Frustrated O(2) quantum rotors on the face-centred cubic lattice

Each site of the infinite face-centred cubic lattice has a unit vector n with 2 components, whose squared angular momentum L² has levels l². A site has 12 neighbours.
H = ½ Σ L_i² + 0.05 Σ_⟨ij⟩ n_i·n_j.
Bound the ground-state energy per site, e.

Bounds are rounded outwards (lower ones down, upper ones up). Gaps come from the printed bounds.

Write the coupling as −0.3n·γn, where the matrix γ has −1/12 on bonds. Since (Σ n)² ≥ 0 on each tetrahedron, −1 ≤ γ ≤ 1/3, and dropping L² gives e ≥ −0.1. Next give each bond the share |γ_ij| of its ends' kinetic energy. Its ground state is rotation invariant, and there it is |γ_ij| times the pendulum L² − 0.6 cos θ, with cos θ = −n_i·n_j, which is tridiagonal on the zonal harmonics C_l, since cos θ C_l = ½(C_(l+1) + C_|l−1|). Its off-diagonal entries are negative, so putting any positive numbers in place of the C_l bounds it by the least ratio of a row's value to its C_l. Successive ratios C_l/C_(l−1) = 0.264, 0.0724, 0.0339, 1, 1, … give at least −0.1586. The shares add up to ½ per site, so e ≥ −0.0793.

Completing a square gives L_i² ≥ div F_i − F_i² for any tangent field F_i. For a matrix B = b(γ), let F_i be the part of (Bn)_i tangent to the sphere, and s = n_i·(Bn)_i. Then L_i² ≥ B_ii − s + s² − (Bn)_i², and s² − s ≥ −1/4. What is left of H is a quadratic form in unit vectors, which its extreme eigenvalue bounds, so
e ≥ ½ tr b − 1/8 − ½ max(b² + 0.6γ),
with the trace taken per site and the maximum over −1 ≤ γ ≤ 1/3. Closed walks give tr γ² = 12/12² = 1/12, tr γ³ = −48/12³ = −1/36, tr γ⁴ = 540/12⁴, tr γ⁵ = −4320/12⁵ and tr γ⁶ = 42240/12⁶, while tr γ = 0.
b = 0.57 − 0.422γ has tr b = 0.57 and b² + 0.6γ = 0.3249 + 0.11892γ + 0.178084γ² ≤ 0.3844, so e ≥ −0.0322.
b = 0.572 − 0.548γ − 0.232γ² has tr b ≈ 0.55267 and b² + 0.6γ = 0.327184 − 0.026912γ + 0.034896γ² + 0.254272γ³ + 0.053824γ⁴ ≤ 0.3324, so e ≥ −0.0149.
b = 0.566 − 0.541γ − 0.291γ² − 0.143γ³ has tr b ≈ 0.54572 and b² + 0.6γ = 0.320356 − 0.012412γ − 0.036731γ² + 0.152986γ³ + 0.239407γ⁴ + 0.083226γ⁵ + 0.020449γ⁶ ≤ 0.3212, so e ≥ −0.0128.
The spherical model's b = √(0.309 − 0.6γ) has tr b ≥ 0.53626 by Gauss quadrature, so e ≥ −0.0114.

From above, independent rotors with |ψ|² = exp(κ cos θ), about axes that sum to zero on each tetrahedron, have ⟨cos θ⟩ = m(κ) = I₁(κ)/I₀(κ) and energy (1/8)κm − 0.1m². No κ that was tried goes below 0. Let |ψ|² be the distribution of the directions of Gaussian vectors, each component with covariance R = (0.2 + 0.46 − 0.6γ)^(−1/2). Their correlation ρ ≤ −0.0327 across bonds gives ⟨n_i·n_j⟩ = (π/4)ρ ₂F₁(½, ½; 2; ρ²) ≤ −0.0256. The kinetic energy is ⅛ of the Fisher information under rotations, which forgetting the lengths can't raise. So it is at most ¼(R_ii (R⁻¹)_ii − 1) ≤ 0.00366, and e ≤ 0.00366 − 0.3 × 0.0256 ≤ −0.0040.

The table collects the lower bounds, by the degree of b. Gaps to −0.0040 are relative to the best trial state's |e|, 0.0040.
method | e ≥ | gap | seconds
single bonds | −0.0793 | 1883% | –
degree 1 | −0.0322 | 705% | 0.006
degree 2 | −0.0149 | 273% | 0.008
degree 3 | −0.0128 | 220% | 0.01
degree 5 | −0.0116 | 190% | 0.02
degree 8 | −0.0114 | 185% | 0.07
square root | −0.0114 | 185% | 0.1
So −0.0114 ≤ e ≤ −0.0040. Second-order perturbation theory gives −(6 × 0.0025)/2 ≈ −0.0075, which isn't excluded.

With N components, the coupling scaled as N(N − 1), and the better lower bound's gap relative to the size of the upper bound:
N | factor | e ≥ (bonds) | e ≥ (square root) | e ≤ | state | gap
3 | 3 | −0.2322 | −0.0270 | −0.0140 | Gaussian | 93%
5 | 10 | −0.7560 | −0.0773 | −0.0529 | Gaussian | 46%
9 | 36 | −2.680 | −0.255 | −0.207 | Gaussian | 23%
16 | 120 | −8.850 | −0.810 | −0.722 | Gaussian | 12%
32 | 496 | −36.324 | −3.254 | −3.074 | Gaussian | 5.9%